Second-order perturbation theory made rigorous: a lower bound on the ¹S energy of Mn²³⁺

In Mn²³⁺, N = 2 electrons move around a fixed nucleus of charge Z = 25. In atomic units their nonrelativistic Hamiltonian is H = h₁ + h₂ + 1/r₁₂, with h = −½∇² − Z/r. We bound E, the lowest energy with total spin S = 0, orbital angular momentum L = 0 and even parity, in the continuum and not just in a basis set. H conserves those and the z components of S and L, so we fix them all. States and levels of H always mean those of this sector. Working is shown rounded, but the final bounds have been verified in interval arithmetic from the exact integrals. Bounds on E are rounded outwards, and the windows between them come from the printed numbers. Some other working uses unrounded values, so its last digits may not match, and a number printed as zero may only be small.

Shells and pairs
The levels of h are −Z²/2n², which is −312.5 for the K shell (1s) and −78.125 for the L shell (2s and 2p). Call everything orthogonal to them external, or X. There h ≥ −Z²/18 = −34.72. The lowest occupation of the shells is K², with a one-electron energy of −Z² = −625. Its only ¹S term comes from the configuration 1s². Call it Φ. Here are the hydrogenic pair states ψ, with the mean number of pairs that Φ has in each. The last column is the squared norm of the part of ψ/r₁₂ in which both electrons are external.
pair | number | ⟨r₁₂⟩ | ⟨1/r₁₂⟩ | both external
1s² ¹S | 1 | 0.08750 | 15.62 | 120

The upper bound
Summed over the pairs, the repulsion is 15.62, so the hydrogenic state has the energy −609.38. With Z − q in place of Z in its orbitals, it has −(Z² − q²) + 0.6250(Z − q). That is least at q = 0.312, and gives E ≤ −609.47.

Floors under the other states
Bazley's inequality says that 1/r₁₂ ≥ Π(Π r₁₂ Π)⁻¹Π for any projector Π on pair states. Take Π to project on the KK pair state. The resulting Hamiltonian conserves the occupation of the shells. A pair within Π keeps a repulsion of 1/⟨r₁₂⟩. All other pairs keep nothing.

Each other occupation that occurs in the sector has a floor under its energy.
occupation | floor
KL | −390.62
KX | −347.22
L² | −156.25
LX | −112.85
X² | −69.44
Φ itself keeps a repulsion of 11.43, for an energy of −613.57. So far, then, E ≥ −613.58.

Treating Φ exactly
We needn't give up any repulsion in Φ. Let μ = ⟨Φ|H|Φ⟩ = −609.38, and let R = (H − μ)Φ be the residual. Divide the states orthogonal to Φ into parts, such that H is at least the operator that equals μ + g_c on part c, and let w_c be the squared norm of R in that part. For a state aΦ + Σ χ_c, completing the square in each χ_c gives
⟨H − μ + x⟩ ≥ x|a|² + Σ [2 Re(a⟨χ_c|R⟩) + (x + g_c)|χ_c|²] ≥ [x − Σ w_c/(x + g_c)]|a|².
So E ≥ μ − x whenever every x + g_c is positive and x ≥ Σ w_c/(x + g_c). This is the Feshbach–Schur, or Löwdin, bound. Each gap g_c is a floor less μ.

Since Φ is an eigenstate of Σ h_i, R is just the part of (Σ 1/r_ij)Φ that is orthogonal to Φ. Its weight in KX can be estimated from the spherical mean Y(r) of the potential that an outer electron feels from the other. The external part of Y times its orbital has a squared norm of ⟨Y²⟩ less the part within K and L, which is 266.2 − 249.1 = 17.1 for 1s. That adds up to 34.1 over the outer electrons, and with exchange and the other moves it is 34.1. Its whole squared norm is the variance σ² = 173, and the lowest gap is g = 218.8. Temple's inequality would give x = σ²/g = 0.789. Our inequality with a single part needs x(x + 218.8) = 173, or x = 0.786. But not all of R lies at the lowest floor. With one part for each occupation, x = 0.41:
part | weight w | gap g | w/(x + g)
KL | 9.98 | 218.8 | 0.05
KX | 34.1 | 262.2 | 0.13
L² | 0.847 | 453.1 | 0.00
LX | 7.81 | 496.5 | 0.02
X² | 120 | 539.9 | 0.22

Step 1
We can divide a part further by the hydrogenic shell n of its external electrons, counting the continuum as n = ∞. Beyond shell n, each has h ≥ −Z²/2(n + 1)². At each step we try separating the next shell wherever we can, as far as n = 4 for one external electron and n = 3 for two.

The Hamiltonian H′ behind the floors discards D = H − H′ ≥ 0, whose mean in Φ is Δ = 15.62 − 11.43 = 4.20. With P = |Φ⟩⟨Φ|, our bound amounts to dropping (1 − P)D(1 − P). If we drop (1 − τP)D(1 − τP) instead, R is multiplied by τ, and Φ loses (1 − τ)²Δ. Writing s = Σ w_c/(x + g_c), the condition becomes x ≥ (1 − τ)²Δ + τ²s, which at the best τ is x ≥ sΔ/(s + Δ).

try | x falls by
separate n = 3 in KX | 0.01
separate n = 3 in LX | 0.00
separate n = 3 in X² | 0.01
use the discarded repulsion | 0.04
So we use the discarded repulsion. Then x = 0.38, with s = 0.41.

Step 2
try | x falls by
separate n = 3 in KX | 0.01
separate n = 3 in LX | 0.00
separate n = 3 in X² | 0.01
We keep a try only if it lowers x by at least 0.02, before rounding. Here none does, so we stop.

The proof
Take x = 0.38. The lowest gap of any state is 218.8, so every x + g_c is positive, and Σ w_c/(x + g_c) = 9.9804/219.13 + 34.146/262.53 + 0.84745/453.50 + 7.8127/496.91 + 119.74/540.31 = 0.415. With Δ = 4.196, that makes sΔ/(s + Δ) = 0.377 ≤ x. So E ≥ μ − 0.38, with μ ≥ −609.38.

Result
−609.76 ≤ E ≤ −609.47. The window of 0.29 is 1.9% of the hydrogenic state's repulsion, where Bazley's inequality alone left 4.11.